One particle of charge −1 and two of charge 2 in a parabolic dot, at coupling 0.25

In the 3D continuum and in oscillator units, H = Σ (pᵢ² + rᵢ²)/2 + 0.25Σ qᵢqⱼ/rᵢⱼ, with each pair counted once, q = −1 for one particle and q = 2 for two, and no exchange symmetry imposed. Bound the lowest energy E.

Final and intermediate bounds are rounded outwards (lower ones down, upper ones up). Gaps come from the printed numbers.

1. Hall and Post's identity. Σ pᵢ² = ((Σ pᵢ)² + Σ (pᵢ − pⱼ)²)/3, and the same holds for positions. A pair has r = rᵢⱼ, −i∇ = (pᵢ − pⱼ)/2 and g = (3/2)qᵢqⱼ times the coupling. H is the centre of mass, at 3/2, plus 2/3 of a sum over pairs of h = −∇² + r²/4 + g/r, with g = 1.5 for one ++ pair and −0.75 for two +− pairs. Replacing each h by its lowest level bounds E from below. That is an s level, so only s levels count here. At g = 0 the first two are 3/2 and 7/2. In the first, ⟨1/r⟩ = √(2/π), which is between 0.79788 and 0.79789, ⟨r⟩ is twice that, and 1/r has the variance 1 − 2/π < 0.3634.

2. Shared kinetic energy and Bazley. An attraction can take a share t of the kinetic energy, which makes a hydrogen atom at −g²/(4t) and leaves an oscillator scaled by √(1 − t). By Cauchy–Schwarz, a repulsion lifts the lowest level by at least g/⟨r⟩, up to the next s level (Bazley).
g = 1.5: h ≥ 1.5 + min(1.5/(2·0.79789), 2) ≥ 2.43997
g = −0.75: h ≥ 1.5·√0.6 − 0.75²/(4·0.4) ≥ 0.81033
So E ≥ 3/2 + (2/3)·2.43997 + (4/3)·0.81033 ≥ 4.2070.

3. Temple's inequality. In the ground state at g = 0, h has the mean 3/2 + g√(2/π) and the variance g²(1 − 2/π). If the mean is below the second s level, the lowest is at least mean − variance/(second − mean). A repulsion only raises levels, and for an attraction, Weyl's inequality bounds the second s level by the oscillator's second plus the atom's first.
g = 1.5: the second s level is at least 3.5, and the mean is between 2.69682 and 2.69683, so h ≥ 2.69682 − 0.3634·1.5²/(3.5 − 2.69683) ≥ 1.67879, and step 2's value stays.
g = −0.75: the second s level is at least 3.5·√0.74 − 0.75²/(4·0.26) ≥ 2.469, and the mean is between 0.90158 and 0.90159, so h ≥ 0.90158 − 0.3634·0.75²/(2.469 − 0.90159) ≥ 0.77116, and step 2's value stays.
So Temple's inequality gains nothing here.

4. A squeezed Gaussian. Any state's mean energy bounds E from above. Take the ground state without charges, and multiply the variance of each relative (Jacobi) mode by some u, which makes its energy 0.75(u + 1/u). A pair whose variance is multiplied by s has ⟨1/r⟩ = √(2/π)/√s. A like pair has its group's factor. The variance of a +− pair comes from each particle's offset from its group's centre, with the share (n − 1)/(2n) for a group of n, and the rest from the centres' separation. Take u = 1.17 for the mode within the positive charges and 0.83 for the motion of one sign against the other. A +− pair's variance is then multiplied by (1/4)·1.17 + (3/4)·0.83 = 0.915.
The relative oscillators give 0.75·(1.17 + 1/1.17 + 0.83 + 1/0.83) ≤ 3.04465, and the charges 0.25·√(2/π)·(4/√1.17 − 4/√0.915) ≤ −0.09647. So E ≤ 3/2 + 3.04465 − 0.09647 ≤ 4.4482.

Result: 4.2070 ≤ E ≤ 4.4482. The gap is 30.2% of the attraction in the free ground state, 2·0.5·√(2/π) ≈ 0.798. So the charges lower the energy from 9/2.

Second case. H = Σ (pᵢ² + rᵢ²)/2 + 0.33Σ qᵢqⱼ/rᵢⱼ, with each pair counted once, q = −1 for one particle and q = 2 for two, and no exchange symmetry imposed.

1. Hall and Post's identity. H is the centre of mass, at 3/2, plus 2/3 of a sum over pairs of h = −∇² + r²/4 + g/r, with g = 1.98 for one ++ pair and −0.99 for two +− pairs.

2. Shared kinetic energy and Bazley.
g = 1.98: h ≥ 1.5 + min(1.98/(2·0.79789), 2) ≥ 2.74077
g = −0.99: h ≥ 1.5·√0.5 − 0.99²/(4·0.5) ≥ 0.57061
So E ≥ 3/2 + (2/3)·2.74077 + (4/3)·0.57061 ≥ 4.0879.

3. Temple's inequality.
g = 1.98: the second s level is at least 3.5, and the mean is between 3.07981 and 3.07982, so h ≥ 3.07981 − 0.3634·1.98²/(3.5 − 3.07982) ≥ −0.31082, and step 2's value stays.
g = −0.99: the second s level is at least 3.5·√0.66 − 0.99²/(4·0.34) ≥ 2.122, and the mean is between 0.71009 and 0.71010, so h ≥ 0.71009 − 0.3634·0.99²/(2.122 − 0.71010) ≥ 0.45782, and step 2's value stays.
So Temple's inequality gains nothing here.

4. A squeezed Gaussian. Take u = 1.2 for the mode within the positive charges and 0.78 for the motion of one sign against the other. A +− pair's variance is then multiplied by (1/4)·1.2 + (3/4)·0.78 = 0.885.
The relative oscillators give 0.75·(1.2 + 1/1.2 + 0.78 + 1/0.78) ≤ 3.07154, and the charges 0.33·√(2/π)·(4/√1.2 − 4/√0.885) ≤ −0.15810. So E ≤ 3/2 + 3.07154 − 0.15810 ≤ 4.4135.

Result: 4.0879 ≤ E ≤ 4.4135. The gap is 31.0% of the attraction in the free ground state, 2·0.66·√(2/π) ≈ 1.05. So the charges lower the energy from 9/2.

Third case. H = Σ (pᵢ² + rᵢ²)/2 + 0.47Σ qᵢqⱼ/rᵢⱼ, with each pair counted once, q = −1 for one particle and q = 2 for two, and no exchange symmetry imposed.

1. Hall and Post's identity. H is the centre of mass, at 3/2, plus 2/3 of a sum over pairs of h = −∇² + r²/4 + g/r, with g = 2.82 for one ++ pair and −1.41 for two +− pairs.

2. Shared kinetic energy and Bazley.
g = 2.82: h ≥ 1.5 + min(2.82/(2·0.79789), 2) ≥ 3.2671
g = −1.41: h ≥ 1.5·√0.4 − 1.41²/(4·0.6) ≥ 0.1203
So E ≥ 3/2 + (2/3)·3.2671 + (4/3)·0.1203 ≥ 3.838.

3. Temple's inequality.
g = 2.82: the second s level is at least 3.5, and the mean is between 3.7500 and 3.7501, which is too weak for Temple's inequality, so step 2's value stays.
g = −1.41: the second s level is at least 3.5·√0.54 − 1.41²/(4·0.46) ≥ 1.491, and the mean is between 0.3749 and 0.3750, so h ≥ 0.3749 − 0.3634·1.41²/(1.491 − 0.3750) ≥ −0.2725, and step 2's value stays.
So Temple's inequality gains nothing here.

4. A squeezed Gaussian. Take u = 1.3 for the mode within the positive charges and 0.7 for the motion of one sign against the other. A +− pair's variance is then multiplied by (1/4)·1.3 + (3/4)·0.7 = 0.85.
The relative oscillators give 0.75·(1.3 + 1/1.3 + 0.7 + 1/0.7) ≤ 3.1484, and the charges 0.47·√(2/π)·(4/√1.3 − 4/√0.85) ≤ −0.3113. So E ≤ 3/2 + 3.1484 − 0.3113 ≤ 4.338.

Result: 3.838 ≤ E ≤ 4.338. The gap is 33.3% of the attraction in the free ground state, 2·0.94·√(2/π) ≈ 1.50. So the charges lower the energy from 9/2.